Handy–Bessis bounds for the double well x¹⁰ + x⁸ − x⁶ − x²

A particle on the whole line has H = p² + V, with V = x¹⁰ + x⁸ − x⁶ − x² and ħ = 2m = 1. V has local minima of −0.635 at x ≈ ±0.829; a local maximum of 0 at x = 0. Bound the lowest level, E₀.

Bounds, including derived ones, are rounded outwards (lower ones down, upper ones up). Widths come from the printed numbers.

The lowest state has no node, so μₜ = ∫xᵗψ dx are the moments of a positive measure. For a test function h, (H − E)h = R with
  R = −h″ + (x¹⁰ + x⁸ − x⁶ − x² − E)h.
At E = E₀, ∫Rψ dx = 0. Taking h = xᵗ for even t gives
  μₜ₊₁₀ + μₜ₊₈ − μₜ₊₆ − μₜ₊₂ − Eμₜ − t(t − 1)μₜ₋₂ = 0
With μ₀ = 1, in terms of E, μ₂, μ₄, μ₆ and μ₈,
  μ₁₀ = E + μ₂ + μ₆ − μ₈
  μ₁₂ = 2 − E − μ₂ + Eμ₂ + μ₄ − μ₆ + 2μ₈
  μ₁₄ = −2 + 2E + 14μ₂ − Eμ₂ − μ₄ + Eμ₄ + 3μ₆ − 3μ₈
  μ₁₆ = 4 − 3E − 15μ₂ + 2Eμ₂ + 32μ₄ − Eμ₄ − 4μ₆ + Eμ₆ + 6μ₈
  μ₁₈ = −6 + 6E + 30μ₂ − 3Eμ₂ − 33μ₄ + 2Eμ₄ + 64μ₆ − Eμ₆ − 10μ₈ + Eμ₈

Their Hankel matrix must be positive. For instance,
  μ₆μ₁₀ − μ₈² = Eμ₆ + μ₂μ₆ + μ₆² − μ₆μ₈ − μ₈² ≥ 0
  μ₈μ₁₂ − μ₁₀² = −E² − 2Eμ₂ − 2Eμ₆ + 2μ₈ + Eμ₈ − μ₂² − 2μ₂μ₆ + μ₂μ₈ + Eμ₂μ₈ + μ₄μ₈ − μ₆² + μ₆μ₈ + μ₈² ≥ 0
Where that fails, some h has R > 0, which the integral above forbids at E₀. At E = −0.1,
  h = x⁴ − 10x² + 27
  h″ = 12x² − 20
  R = x¹⁴ − 9x¹² + 16x¹⁰ + 37x⁸ − 28x⁶ + 10.1x⁴ − 40x² + 22.7
R is positive, with minimum 0.56 at x ≈ ±0.854. As h > 0 too, the local energy E + R/h exceeds E, and E₀ > −0.1 (Barta).
At E = 2,
  h = x⁶ − 10x⁴ + 40x² − 43
  h″ = 30x⁴ − 120x² + 80
  R = x¹⁶ − 9x¹⁴ + 29x¹² + 7x¹⁰ − 84x⁸ + 51x⁶ − 50x⁴ + 83x² + 6
R is positive, with minimum 6.0 at x = 0. Here h changes sign at x ≈ ±1.28. Kept only where h < 0, so that hR < 0, the test function is a trial state of energy below E, so E₀ < 2.
The table has the best bounds found as more moments are used, each with an exactly checked h. Diagonalization guides the search for E. The interval's width is relative to the first excitation energy, E₁ − E₀ ≈ 3.58.

moments up to | largest parity block | E₀ | width | seconds
x¹⁰ | 3 | ≥ −0.7 | — | 0.02
x¹² | 4 | ≥ −0.7 | — | 0.03
x¹⁴ | 4 | ≥ 0.03 | — | 0.03
x¹⁶ | 5 | [0.90, 1.7] | 0.22 | 0.02
x²⁰ | 6 | [0.92, 1.093] | 0.048 | 0.03
x²⁴ | 7 | [1.046, 1.091] | 0.013 | 0.05
x²⁸ | 8 | [1.046, 1.0549] | 0.0025 | 0.06
x³² | 9 | [1.05332, 1.0548] | 4.1×10⁻⁴ | 0.07
x⁴⁰ | 11 | [1.053563, 1.053612] | 1.4×10⁻⁵ | 0.1

Any positive factor may multiply both the measure and the test function, which changes the recursion. With moments up to x²⁰, and factors scaled to the diagonalized state's size:

factor | E₀ | width
exp(−0.4x²) | [0.97, 1.13] | 0.045
exp(−x²) | [1.017, 1.21] | 0.054
exp(−2x²) | [0.91, 1.13] | 0.061
exp(−0.3x⁴) | [1.044, 1.094] | 0.014
exp(−0.7x⁴) | [1.004, 1.061] | 0.016
exp(−2x⁴) | ≤ 1.48 | —

With the factor exp(−0.3x⁴),
  R = −h″ + 2.4x³h′ + (x¹⁰ + x⁸ − 2.44x⁶ + 2.6x² − E)h
  μₜ₊₁₀ + μₜ₊₈ − 2.44μₜ₊₆ + 0.2(12t + 13)μₜ₊₂ − Eμₜ − t(t − 1)μₜ₋₂ = 0
At E = 1.01,
  h = x⁸ − 5x⁶ + 8.2x⁴ − 15x² + 29
  h′ = 8x⁷ − 30x⁵ + 32.8x³ − 30x
  h″ = 56x⁶ − 150x⁴ + 98.4x² − 30
  R = x¹⁸ − 4x¹⁶ + 0.76x¹⁴ + 5.4x¹² + 15.792x¹⁰ − 20.41x⁸ − 21.67x⁶ + 30.718x⁴ − 7.85x² + 0.71
R is positive, with minimum 0.14 at x ≈ ±0.399. Also h > 0, so E₀ > 1.01.
At E = 1.1,
  h = x¹⁰ − 13x⁸ + 56x⁶ − 90x⁴ + 176x² − 320.4
  h′ = 10x⁹ − 104x⁷ + 336x⁵ − 360x³ + 352x
  h″ = 90x⁸ − 728x⁶ + 1680x⁴ − 1080x² + 352
  R = x²⁰ − 12x¹⁸ + 40.56x¹⁶ − 2.28x¹⁴ − 24.04x¹² − 209.3x¹⁰ + 126.46x⁸ + 350.176x⁶ − 278.6x⁴ + 53.36x² + 0.44
R is positive, with minimum 0.44 at x = 0. Here h changes sign at x ≈ ±1.54, so E₀ < 1.1.

moments up to | E₀ with this factor | width | seconds
x¹⁰ | ≥ −0.1 | — | 0.03
x¹² | [−0.1, 1.51] | 0.45 | 0.03
x¹⁴ | [0.67, 1.51] | 0.23 | 0.03
x¹⁶ | [0.67, 1.22] | 0.15 | 0.03
x²⁰ | [1.044, 1.094] | 0.014 | 0.04
x²⁴ | [1.046, 1.0548] | 0.0025 | 0.04
x²⁸ | [1.05340, 1.0548] | 3.9×10⁻⁴ | 0.05
x³² | [1.05340, 1.053601] | 5.6×10⁻⁵ | 0.08
x⁴⁰ | [1.0535708, 1.0535746] | 1.1×10⁻⁶ | 0.1

Let E* be the lowest level for odd states. With test functions x exp(−0.3x⁴) h,
  R = −h″ + (2.4x³ − 2x⁻¹)h′ + (x¹⁰ + x⁸ − 2.44x⁶ + 5x² − E)h
  μₜ₊₁₀ + μₜ₊₈ − 2.44μₜ₊₆ + 0.2(12t + 25)μₜ₊₂ − Eμₜ − t(t + 1)μₜ₋₂ = 0
  μ₁₀ = E − 5μ₂ + 2.44μ₆ − μ₈
  μ₁₂ = 6 − E + 5μ₂ + Eμ₂ − 9.8μ₄ − 2.44μ₆ + 3.44μ₈
  μ₁₄ = (−3750 + 2150E + 1750μ₂ − 625Eμ₂ + 6125μ₄ + 625Eμ₄ − 3879μ₆ − 3675μ₈)/625
At E = 4.55,
  h = x⁸ − 5x⁶ + 10.4x⁴ − 19.3x² + 25.4
  h′ = 8x⁷ − 30x⁵ + 41.6x³ − 38.6x
  h″ = 56x⁶ − 150x⁴ + 124.8x² − 38.6
  R = x¹⁸ − 4x¹⁶ + 2.96x¹⁴ + 3.3x¹² + 4.924x¹⁰ − 29.058x⁸ + 40.614x⁶ − 26.46x⁴ + 6.815x² + 0.23
R is positive, with minimum 0.20 at x ≈ ±0.913. Also h > 0, so E* > 4.55.
At E = 4.7,
  h = x¹⁰ − 10x⁸ + 35.3x⁶ − 64x⁴ + 113x² − 144.5
  h′ = 10x⁹ − 80x⁷ + 211.8x⁵ − 256x³ + 226x
  h″ = 90x⁸ − 560x⁶ + 1059x⁴ − 768x² + 226
  R = x²⁰ − 9x¹⁸ + 22.86x¹⁶ − 4.3x¹⁴ − 8.132x¹² − 122.04x¹⁰ + 201.6x⁸ − 27.73x⁶ − 74.4x⁴ + 26.4x² + 1.15
R is positive, with minimum 0.65 at x ≈ ±0.768. Here h changes sign at x ≈ ±1.63, so E* < 4.7.
Moments up to x⁴⁰ put E* in [4.631085, 4.6310951], and E* − E₀ in [3.5775104, 3.5775243].